The order of the low levels of H₅³⁺ (centred tetrahedron, R = 1.25 bohr)

Two electrons move in the continuum around fixed nuclei: H(2), H(3), H(4) and H(5) form a regular tetrahedron, at a distance R from H(1) at its centre, where R = 1.25. In atomic units Ĥ = h₁ + h₂ + 1/r₁₂, with h = −∇²/2 − 1/r_H(1) − 1/r_H(2) − 1/r_H(3) − 1/r_H(4) − 1/r_H(5). Energies omit the nuclear repulsion, 4·1/1.25 + 6·1/2.0412 ≈ 6.139. The point group is Td, with H(1) at (0, 0, 0) and H(2) at (0.72, 0.72, 0.72) and the others placed by symmetry. Levels are numbered 1¹A₁, 2¹A₁, … in each sector. How much of their order can be proved?

Bounds are rounded outwards (lower ones down, upper ones up). Gaps come from the printed numbers.

The states of h below −0.55 are counted by the eigenvalues above 1 of its Birman–Schwinger kernel. Expanding that in 1425 Sturmians, with a bound on the rest, shows that eigenvalue number 31 is at most 0.968, so there are only 30: 5×a₁ + 6×t₂ + 2×e + t₁. Gaussian orbitals |i⟩ approximate those, and 2×a₁ + 2×t₂ + e more allow for correlation. Bounds on their residuals prove h ≥ Σ eᵢ|i⟩⟨i| − 0.55(1 − P), where P projects on all 40. These are the main ones used below, with their radius about the centre of charge, their mean inverse distance from each kind of centre (which shows where they sit) and their e:

orbital | √⟨r²⟩ | ⟨1/r_H(1)⟩ | ⟨1/r_H(2)⟩ | e
1a₁ | 1.09 | 1.38 | 0.79 | −3.466
1t₂ | 1.63 | 0.75 | 0.72 | −2.279
2a₁ | 2.34 | 0.79 | 0.51 | −1.642
2t₂ | 2.38 | 0.51 | 0.50 | −1.356
1e | 2.6 | 0.47 | 0.45 | −1.264
3t₂ | 3.5 | 0.40 | 0.36 | −1.090
3a₁ | 4.2 | 0.43 | 0.33 | −0.921

Without repulsion a configuration has its bare energy, the sum of its e. A state with an electron outside P is only known to lie above −3.466 − 0.55 = −4.016, a ceiling on every bound from these orbitals. Bazley's projection restores part of the repulsion: by Cauchy–Schwarz, 1/r₁₂ is at least the operator that is (Q r₁₂ Q)⁻¹ on a set Q of configurations and 0 elsewhere, so that replacement lowers every level. Here Q holds all 1600 products, and the true Ĥ in the same space gives upper bounds (17 s). Each gap is relative to the level's distance below the one-electron ion at −3.466.

level | leading configuration (uncertified) | its bare energy | lower | upper | gap
1¹A₁ | (1a₁)² 96% | −3.466 − 3.466 = −6.932 | −6.122 | −6.091 | 1.2%
1³T₂ | 1a₁ 1t₂ 98% | −3.466 − 2.279 = −5.745 | −5.208 | −5.200 | 0.46%
1¹T₂ | 1a₁ 1t₂ 94% | −3.466 − 2.279 = −5.745 | −5.051 | −5.020 | 2.0%
1³A₁ | 1a₁ 2a₁ 96% | −3.466 − 1.642 = −5.108 | −4.663 | −4.656 | 0.59%
2¹A₁ | 1a₁ 2a₁ 86% | −3.466 − 1.642 = −5.108 | −4.571 | −4.545 | 2.4%
2¹T₂ | 1a₁ 2t₂ 88% | −3.466 − 1.356 = −4.822 | −4.393 | −4.379 | 1.5%
2³T₂ | 1a₁ 2t₂ 94% | −3.466 − 1.356 = −4.822 | −4.391 | −4.378 | 1.4%
1¹E | 1a₁ 1e 88% | −3.466 − 1.264 = −4.730 | −4.331 | −4.319 | 1.4%
1³E | 1a₁ 1e 94% | −3.466 − 1.264 = −4.730 | −4.326 | −4.313 | 1.5%
3³T₂ | 1a₁ 3t₂ 93% | −3.466 − 1.090 = −4.556 | −4.232 | −4.226 | 0.79%
3¹T₂ | 1a₁ 3t₂ 86% | −3.466 − 1.090 = −4.556 | −4.210 | −4.196 | 1.9%
2³A₁ | 1a₁ 3a₁ 86% | −3.466 − 0.921 = −4.387 | −4.102 | −4.095 | 1.1%
3¹A₁ | 1a₁ 3a₁ 71% | −3.466 − 0.921 = −4.387 | −4.080 | −4.060 | 3.4%
1³T₁ | (1t₂)² 98% | −2.279 − 2.279 = −4.558 | −4.075 | −4.065 | 1.7%
2¹E | (1t₂)² 76% | −2.279 − 2.279 = −4.558 | −4.054 | −4.040 | 2.4%

The same calculation puts every other level at −4.019 or above, so exactly 3·1 + 2·2 + 5·3 + 1·6 + 4·9 = 64 states lie lower, counting each level's spin and spatial degeneracy. The proved order is 1¹A₁ < 1³T₂ < 1¹T₂ < 1³A₁ < 2¹A₁ < {2¹T₂, 2³T₂} < {1¹E, 1³E} < 3³T₂ < 3¹T₂ < 2³A₁ < {3¹A₁, 1³T₁} < 2¹E, with overlapping enclosures in braces. Repulsion puts 3¹A₁ below 2¹E, although 1a₁ 3a₁ starts 0.171 above (1t₂)².

Separate Temple–Lehmann bounds with correlated Gaussians narrow 1¹A₁ to [−6.09467173, −6.09466869], 1³T₂ to [−5.2011507, −5.2011011] and 1¹T₂ to [−5.024700, −5.024560].

Where one configuration makes up at least half of both a triplet and a singlet of the same symmetry, the best of these enclosures test Hund's rule. The means are those of the pure configuration in each spin:

configuration | levels | ⟨r₁₂⟩ | ⟨1/r₁₂⟩ | singlet − triplet | lower level
1a₁ 1t₂ | 1³T₂, 1¹T₂ | 2.03, 1.61 | 0.565, 0.806 | [0.1764011, 0.1765907] | triplet
1a₁ 2a₁ | 1³A₁, 2¹A₁ | 2.42, 2.32 | 0.479, 0.647 | [0.085, 0.118] | triplet
1a₁ 2t₂ | 2³T₂, 2¹T₂ | 2.46, 2.43 | 0.473, 0.516 | [−0.015, 0.012] | undecided
1a₁ 1e | 1³E, 1¹E | 2.62, 2.60 | 0.445, 0.475 | [−0.018, 0.007] | undecided
1a₁ 3t₂ | 3³T₂, 3¹T₂ | 3.41, 3.39 | 0.351, 0.394 | [0.016, 0.036] | triplet
1a₁ 3a₁ | 2³A₁, 3¹A₁ | 4.01, 3.99 | 0.316, 0.367 | [0.015, 0.042] | triplet